Quantum free energy of a crystal with the rock-salt structure at T = 1/4

An infinite crystal has lattice vectors (0, 1, 1), (1, 0, 1) and (1, 1, 0), with A of mass 1 at (0, 0, 0) and B of mass 4 at (1, 0, 0). Each pair along a unit vector n has energy ½κ(n·(u − u′))² in its displacements, with κ = 3 at distance 1 and κ = 2 at distance √2. With ħ and Boltzmann's constant 1, bound W, the excess of the quantum over the classical free energy per mode.

Bounds are rounded outwards (lower ones down, upper ones up), and the gaps between them come from the printed numbers.

W is the mean of g = T ln(sinh y/y), y = 2√x, over the eigenvalues x = ω² of D, the matrix of force constants with each row divided by the mass of its site. As a sum of T ln(1 + x/ν²) over Matsubara frequencies ν, g(x) has derivatives of alternating sign. Since (a − b)² ≤ 2a² + 2b² for each spring, x is at most twice the highest ω² of one atom with the rest clamped, so x ≤ 28.

Site A has six springs of 3 to mass 4 and twelve springs of 2 to mass 1, so its own block of D has eigenvalues 14, 14, 14 and it adds to tr D² 3×14² + 6×9/4 + 12×4 = 1299/2.
Site B has six springs of 3 to mass 1 and twelve springs of 2 to mass 4, so its own block of D has eigenvalues 7/2, 7/2, 7/2 and it adds to tr D² 3×(7/2)² + 6×9/4 + 12×1/4 = 213/4.

For k = 0, 1, …, the moments mₖ = ⟨xᵏ⟩ begin 1, 35/4, 937/8, 29775/16, 255617/8, 36762875/64, 1364575465/128. The means of (28 − x)xᵏ begin 77/4, 1023/8, 22697/16, 161233/8, 20495333/64, 694145535/128.

A Gauss, Radau or Lobatto rule replaces the spectrum by a few weighted nodes with the same moments up to order K, fixing none, one or both ends of x's range as nodes. The others are the roots of a polynomial that is orthogonal under the weight which vanishes at those ends. The rule integrates a Hermite interpolant of g, whose remainder has one sign, so rules with a node at 0 give lower bounds and the others upper bounds.
K = 1: Lobatto gives (11/16) g(0) + (5/16) g(28), so W ≥ 0.588.
   Gauss gives g(35/4), so W ≤ 0.862.
K = 2: Radau gives (649/1874) g(0) + 0.6537 g(937/70), so W ≥ 0.757.
   Radau gives (539/598) g(93/14) + (59/598) g(28) ≈ 0.636 + 0.186, so W ≤ 0.822.
K = 3: Lobatto gives 0.2758 g(0) + 0.681813 g(11.0934) + 0.04237 g(28) ≈ 0 + 0.6941 + 0.0798, so W ≥ 0.773.
   Gauss, from the roots of 1298x² − 26755x + 82078, gives 0.6187 g(3.750) + 0.38132 g(16.862) ≈ 0.2823 + 0.5161, so W ≤ 0.799.
K = 4: Radau, from the roots of 656624x² − 15774410x + 71501891, gives 0.1452 g(0) + 0.554940 g(6.06289) + 0.29985 g(17.961) ≈ 0 + 0.36586 + 0.42321, so W ≥ 0.7890.
   Radau, from the roots of x² − 18.85553x + 51.56304, gives 0.56775 g(3.319) + 0.420215 g(15.5368) + 0.012035 g(28) ≈ 0.2352 + 0.5384 + 0.0227, so W ≤ 0.7963.

Gaps are relative to the last row's midpoint, W ≈ 0.794, and some odd K are skipped.
K | W ≥ | W ≤ | gap/W
5 | 0.7913 | 0.7947 | 0.43%
6 | 0.79359 | 0.79443 | 0.11%
7 | 0.79379 | 0.79420 | 0.052%
8 | 0.79398 | 0.79415 | 0.021%
10 | 0.794054 | 0.794088 | 0.0043%
12 | 0.7940699 | 0.7940772 | 0.00092%
These rules and 12 exact moments took 0.5 s. The Wigner–Kirkwood series begins 35/24 − 937/360 + 1985/189 − 255617/4725 ≈ −44.74, with growing terms. At K = 8, knowing only x ≤ 56 gives W ≤ 0.79418, and having no ceiling W ≤ 0.79420, which multiply the gap by 1.2 and 1.3.

The derivatives of √x alternate too, so the K = 12 rules put the zero-point energy per mode at 1.3686 ≤ ⟨ω⟩/2 ≤ 1.3702.